A moment hierarchy for spins 3/2 on a 10-site fragment of the simple cubic lattice

All 10 sites have spin s = 3/2. H = Σ J Sᵢ·Sⱼ over 11 bonds:
J = 1 on 1–2, 1–4, 2–3, 2–5, 4–5, 4–7, 6–7, 6–9, 7–10, 8–9, 9–10
It has 1,048,576 states and 8 site symmetries. Enclose its ground-state energy E₀.

Bounds are rounded outwards (lower ones down, upper ones up). Gaps and percentages come from the printed bounds.

Luttinger–Tisza. As a matrix, J + diag(μ) ⪰ 0 for μ = 2 on {1,5,6,10}, 3 on {2,4,7,9} and 1 on {3,8}. Then H + ½Σ μSᵢ² is a sum of squares, and E₀ ≥ −½Σ μ s(s+1) = −½(4×2×3.75 + 4×3×3.75 + 2×1×3.75) ≥ −41.250. With s² instead, unentangled states have ⟨H⟩ ≥ −24.750.

Or split H into solvable pieces and their symmetry images, and add up the minima. S(A) sums the spins on the sites A:
  S₂·S(1,3,5) ≥ −(3/2)×(9/2 + 1) = −8.25; likewise S₉·S(6,8,10)
  0.5 S₄·S(1,5,7) ≥ −0.5×(3/2)×(9/2 + 1) = −4.125; likewise S₇·S(4,6,10)
  0.5 S₄·S(1,5) ≥ −0.5×(3/2)×(3 + 1) = −3; likewise S₇·S(6,10)
Pairs in several pieces get their full J: 2×0.5 = 1 on 1–4, 4–7 (and pairs equivalent by symmetry). So E₀ ≥ −2×8.25 − 2×4.125 − 2×3 = −30.75. Luttinger–Tisza's optimum would make S₂·S(1,3,5) ≈ −11.2, below its minimum.

From above, couple spins of sizes a and b to c (a ⊗ b → c), step by step. In a coupled state Sᵢ acts as gᵢS(A) (projection theorem), with g = 1 at first. Joining A to B adds the energy K times the product S(A)·S(B), where K = Σ J gᵢgⱼ over the bonds between them:
  Align S(1,3,5) to 9/2: g = 1/3.
  Align S(6,8,10) to 9/2: g = 1/3.
  S(6,8,10) with S₉, 9/2 ⊗ 3/2 → 3: product (12 − 24.75 − 3.75)/2 = −8.25, K = 3×1×(1/3) = 1, energy −8.25; g scales by (24.75 − 8.25)/12 = 11/8 and −3/8.
  S(1,3,5) with S₂, 9/2 ⊗ 3/2 → 3: product (12 − 24.75 − 3.75)/2 = −8.25, K = 3×1×(1/3) = 1, energy −8.25; g scales by (24.75 − 8.25)/12 = 11/8 and −3/8.
  S(1,2,3,5) with S₇, 3 ⊗ 3/2 → 9/2: product (24.75 − 12 − 3.75)/2 = 4.5, K = 0, energy 0; g scales by (12 + 4.5)/24.75 = 2/3 and 1/3.
  S(1,2,3,5,7) with S₄, 9/2 ⊗ 3/2 → 3: product (12 − 24.75 − 3.75)/2 = −8.25, K = 2×1×(11/36) + 1×(1/3) = 17/18, energy −187/24; g scales by (24.75 − 8.25)/12 = 11/8 and −3/8.
  S(1…5,7) with S(6,8,9,10), 3 ⊗ 3 → 0: product (0 − 12 − 12)/2 = −12, K = 2×1×(11/24)×(11/24) = 121/288, energy −121/24.
So E₀ ≤ −2×8.25 − 187/24 − 121/24 = −88/3, with S = 0.

Matrix-product states of spin 0 keeping 10 and 30 multiplets (0.5 s) certify E₀ ≤ −29.9255 and −29.9258. From below, minimize ⟨H⟩ over moments that obey ⟨O†O⟩ ≥ 0 for O in a growing span of operators, and two commutator conditions that any ground state meets. Quadratics are Sᵢ·Sⱼ, Sᵢ×Sⱼ and the symmetric traceless tensors SᵢᵃSⱼᵇ (also with i = j). Gaps are relative to the best trial energy, −29.9258:
  the identity and the 10 spins, which is Luttinger–Tisza with the best μ (17 moments, <0.1 s): E₀ ≥ −41.250, gap 38%
  + quadratics on the 11 bonds (91 moments, <0.1 s): E₀ ≥ −30.474, gap 1.8%
  + quadratics on 23 pairs within distance 2 (186 moments, 0.1 s): E₀ ≥ −30.025, gap 0.33%
  + quadratics on all 45 pairs (290 moments, 0.3 s): E₀ ≥ −29.972, gap 0.15%
  + ⟨[H, Sᵢ·Sⱼ×Sₖ]⟩ = 0 (290 moments, 0.1 s): E₀ ≥ −29.967, gap 0.14%
  + ⟨[O†, [H, O]]⟩ ≥ 0 (290 moments, 0.8 s): E₀ ≥ −29.958, gap 0.11%
  + Sᵢ(Sⱼ·Sₖ) and Sᵢ·Sⱼ×Sₖ on connected sites (630 moments, 1 s): E₀ ≥ −29.9288, gap 0.010%
So −2.99288 ≤ E₀/10 ≤ −2.99258. Entanglement gains at least −24.75 + 29.9258 = 5.1758, and the enclosure's width, 0.003, is 0.058% of that.

The quadratics gain 11.278 in reaching −29.972. That bound falls to −30.812 (7% of the gain lost) without Sᵢ·Sⱼ, falls to −35.876 (52% of the gain lost) without Sᵢ×Sⱼ and barely changes without the tensors.

Uncertified mean ⟨Sᵢ·Sⱼ⟩ in the last relaxation (trial state in brackets), for 33 of the 45 pairs:
  distance 1: −2.67 (−2.67) on 4 pairs like 1–2, −2.81 (−2.81) on 4 pairs like 1–4, −2.84 (−2.84) on 2 pairs like 2–3, −2.35 (−2.35) on 4–7
  distance 2: 2.16 (2.16) on 4 pairs like 1–3, 2.25 (2.25) on 2 pairs like 1–5, 1.99 (1.99) on 4 pairs like 1–7
  distance 3: −2.13 (−2.13) on 4 pairs like 1–6
  distance 4: 1.83 (1.84) on 4 pairs like 1–9
  distance 5: −2.25 (−2.25) on 4 pairs like 1–8
The pieces' gap of 2.8% arises as the trial state's unrounded correlations give S₂·S(1,3,5) ≈ −8.17 against −8.25, 0.5 S₄·S(1,5,7) ≈ −3.98 against −4.125 and 0.5 S₄·S(1,5) ≈ −2.81 against −3.

With ⟨H⟩ at most the trial energy, quadratics and commutators certify that in any ground state ⟨Sᵢ·Sⱼ⟩ on 4–7 is in [−2.41, −2.26], below the unentangled limit −2.25. Likewise S(S+1) ≤ 0.8, so the total spin is 0. As no loop is frustrated, Lieb–Mattis agrees.